Weighted clusters for the SU(4) Heisenberg model on the dice lattice

SU(4) spins, each with four colours, sit on the infinite dice lattice (the dual of the tiling 3.6.3.6). Its 2D cell has three sites (A, B1, B2), and B1(1,0) is B1 shifted by (1,0) cells. Each cell's six bonds are equivalent, with J = 1: A–B1, A–B1(1,0), A–B1(0,1), A–B2, A–B2(−1,0), A–B2(0,−1).
H = Σ J Pᵢⱼ counts each bond once. Pᵢⱼ swaps two sites' colours. Bound the ground-state energy per site, e.

Bounds are rounded outwards (lower ones down, upper ones up), and a tiny safety margin can shift even round values. Gaps and percentages come from the printed numbers.

Let p be the mean of ⟨P⟩ over the bonds. Then e = 2p. The contents of Young diagrams with at most four rows show 6p ≥ −3 on a six-arm star (A, B1, B2, B1(1,0), B1(0,1), B2(−1,0), B2(0,−1)). Multiplying by 1/3 gives e ≥ −1.0000.

Any state bounds e from above. These repeat a unit along the given cell vectors, perhaps with commuting or disjoint gates on top, so that interval arithmetic can evaluate them on the infinite lattice.
optimized unit | repeated by | e ≤
three unentangled spins | (1,0) (0,1) | 10⁻⁶
three 8-site clusters | (3,−2) (1,2) | −0.6386
three 8-site clusters joined by eight 2-site gates | (2,−2) (1,3) | −0.6548

For Anderson's cluster bound, spread one cell's total coupling, 6 for p, over the matching terms in a cluster, to make an operator W. Averaged over its symmetry copies, ⟨W⟩ = 3e in the ground state, so e ≥ λ/3 for its lowest eigenvalue λ. The weights can be tuned, and other terms added with weights that cancel over equivalent places, since neither changes that average. These are five of 37 clusters tried with tuned weights, each the best trade-off of bound and simplicity in its size range, except III, picked as a weaker contrast:
I, A with four of its six neighbours: A, B2(−1,0), B2(0,−1), B1(1,0), B1(0,1)
II, A with its six neighbours: A, B1, B2, B1(1,0), B1(0,1), B2(−1,0), B2(0,−1)
III, B1 with its three neighbours and three further sites: B1, A, A(−1,0), A(0,−1), B2, B2(−2,0), B2(0,−2)
IV, A with five of its six neighbours and two further sites: A, B1, B2(−1,0), B2(0,−1), B1(1,0), B1(0,1), A(−1,0), A(0,−1)
V, A with its six neighbours and two further sites: A, B1, B2(−1,0), B2(0,−1), B2, B1(1,0), B1(0,1), A(1,−1), A(−1,1)

The table has certified lower bounds on e, with the number of free weights in brackets. The gap is from a row's best bound to the best trial state's energy, relative to 1.1548, that state's depth below the infinite-temperature energy 0.5.
cluster | sites | bonds | equal weights | tuned weights | added pair terms | added three-site terms | gap | seconds
I | 5 | 4 | −1.5001 | none free | none free | none free | 73% | <0.1
II | 7 | 6 | −1.0001 | none free | none free | none free | 30% | 0.1
III | 7 | 6 | −1.5866 | −1.5318 (1) | none free | none free | 76% | 0.5
IV | 8 | 9 | −1.3659 | −1.1692 (4) | −1.1403 (9) | −1.1163 (22) | 40% | 1
V | 9 | 10 | −1.2931 | −1.0001 (2) | −1.0001 (5) | not run | 30% | 0.8
The 7 sites of II beat the 8 of IV by 0.1162.

Number the sites of II from 1 to 7. Equal weights put 1 for p on 1–2, 1–3, 1–4, 1–5, 1–6, 1–7. For the Young diagrams [2,2,2,1], [3,2,1,1], [4,1,1,1], [3,3,1], [4,2,1], W's lowest levels are −3.0000, −3.0000, −3.0000, −2.0000, −2.0000, and no other sector goes below the least of them. Interval Cholesky factorization proves W ≥ −3.0001, so e ≥ −1.0001.

No cluster here improves on the −1.0000 worked out above. So −1.0000 ≤ e ≤ −0.6548, which is 0.6548 to 1.0000 below the unentangled state's 0.